Lowest level of a polyomino of 14 squares with hard, free and attractive walls

· · A B ·
C D E F ·
G H I J K
L M N · ·

In the union of these 14 unit squares, a particle has the energy ∫|∇ψ|² + ∮αψ², so that ∂ψ/∂n + αψ = 0 on the boundary. Here α = −2 along the top of AB; α = 0 (free, or Neumann) along the left of A, the right of K and the top of K; and α = ∞ (hard, ψ = 0) on every other wall. Bound the lowest eigenvalue λ, in the continuum, and decide its sign. Where is the coarse lower bound's slack?

Bounds are rounded outwards (lower ones down, upper ones up). Gaps come from the printed numbers.

Along a straight run of squares, the energy per unit probability is at least the lowest level of an interval with the same length and end coefficients.

direction | runs | length | α at the ends | level ≥
along x | AB | 2 | 0, ∞ | 0.616
along x | CDEF | 4 | ∞, ∞ | 0.616
along x | GHIJK | 5 | 0, ∞ | 0.098
along x | LMN | 3 | ∞, ∞ | 1.096
along y | AEIN | 4 | −2, ∞ | −4.000
along y | BFJ | 3 | −2, ∞ | −4.000
along y | CGL, DHM | 3 | ∞, ∞ | 1.096
along y | K | 1 | 0, ∞ | 2.467

No square's two runs are cheaper than I's, so slicing gives λ ≥ −3.902.

From above, try a piecewise bilinear ψ with these corner values:

 ·  · 12  8  0  ·
 0  0  0  1  0  ·
 0  0  0  0  0  0
 0  0  0  0  0  0
 0  0  0  0  ·  ·

Summed over A to N, ∫|∇ψ|² = (580 + 244 + 0 + 0 + 4 + 4 + 0 + 0 + 0 + 0 + 0 + 0 + 0 + 0)/6 = 416/3 and ∫ψ² = (1276 + 292 + 0 + 0 + 4 + 4 + 0 + 0 + 0 + 0 + 0 + 0 + 0 + 0)/36 = 394/9. The integral of ψ² is 368/3 where α = −2. So λ ≤ −480/197 ≤ −2.436.

Hersch's method gives each shared edge its own number p, and adds p∫ψ² over that edge to the energy on one side and −p∫ψ² on the other, which changes nothing in total. Each square then separates into intervals with these Robin coefficients at their ends (α at walls), and λ is at least the lowest square's level. The table gives each interval's two coefficients and its ground state, with rounded constants and coordinates measured within the square, and adds up the exact levels, each rounded down.

square | x ends: ground state | y ends: ground state | level ≥
A | (0, 0.77): cos(0.779x) | (2.42, −2): sinh(1.99y + 1.2) | 0.607 − 3.972 = −3.365
B | (−0.77, ∞): sin(0.812(1−x)) | (1.91, −2): cosh(2.00y + 1.9) | 0.659 − 4.007 = −3.348
C | (∞, −2.15): sinh(2.08x) | (−0.64, ∞): sin(1.00(1−y)) | −4.346 + 1.005 = −3.341
D | (2.15, −2.95): cosh(2.95x + 0.92) | (2.18, ∞): sin(2.32(1−y)) | −8.718 + 5.401 = −3.317
E | (2.95, 0.9): sin(1.59x + 0.49) | (1.88, −2.42): cosh(2.42y + 1.0) | 2.531 − 5.880 = −3.349
F | (−0.9, ∞): sin(0.542(1−x)) | (2.12, −1.91): sinh(1.91y + 1.5) | 0.294 − 3.631 = −3.337
G | (∞, −2.37): sinh(2.33x) | (2.28, 0.64): sin(1.43y + 0.56) | −5.407 + 2.047 = −3.360
H | (2.37, 0.1): sin(1.19x + 0.47) | (1.85, −2.18): cosh(2.18y + 1.2) | 1.414 − 4.773 = −3.359
I | (−0.1, 0.26): cos(0.357x + 0.27) | (2.62, −1.88): sinh(1.86y + 0.89) | 0.127 − 3.478 = −3.351
J | (−0.26, 2.37): sin(0.925(1−x) + 0.37) | (∞, −2.12): sinh(2.05y) | 0.855 − 4.207 = −3.352
K | (−2.37, 0): cosh(2.41(1−x)) | (∞, 0): sin(πy/2) | −5.802 + 2.467 = −3.335
L | (∞, −0.39): sin(1.27x) | (∞, −2.28): sinh(2.23y) | 1.622 − 4.963 = −3.341
M | (0.39, −0.5): cosh(0.562x + 0.85) | (∞, −1.85): sinh(1.74y) | −0.317 − 3.026 = −3.343
N | (0.5, ∞): sin(1.84(1−x)) | (∞, −2.62): sinh(2.59y) | 3.373 − 6.712 = −3.339

Hence λ ≥ −3.365, set by A. Subdividing tightens this. Each row below uses the optimal p on its grid for the lower bound, and Rayleigh–Ritz with piecewise biquadratic functions for the upper one. The best trial state's kinetic energy is 4.85. Graded parts grow as 1:3:5:… from both ends.

parts per side | numbers p | functions | lower | upper | gap/kinetic energy | time
1 | 19 | 47 | −3.361 | −3.226 | 2.8% | 9 ms
2 equal | 94 | 207 | −3.354 | −3.301 | 1.1% | 30 ms
4 graded | 412 | 863 | −3.342 | −3.318 | 0.49% | 60 ms
8 graded | 1720 | 3519 | −3.335 | −3.323 | 0.25% | 0.2 s
16 graded | 7024 | 14207 | −3.3302 | −3.3257 | 0.093% | 0.9 s

The attraction pulls λ below zero, which the bilinear trial state is the first to prove.

With undivided squares, the best p makes all 14 levels equal, and their Lagrange multipliers act as probabilities. On the best trial state the 14 inequalities have a total slack of −3.3257 − (−3.361) ≈ 0.035. The shares, uncertified, are:

square | multiplier | trial probability | slack
A | 80.5% | 80.4% | 62.1%
B | 18.1% | 18.5% | 0.5%
E | 1.0% | 0.8% | 22.3%
F | 0.4% | 0.3% | 0.6%
D | <0.1% | <0.1% | 14.2%
the other nine together | <0.1% | <0.1% | 0.3%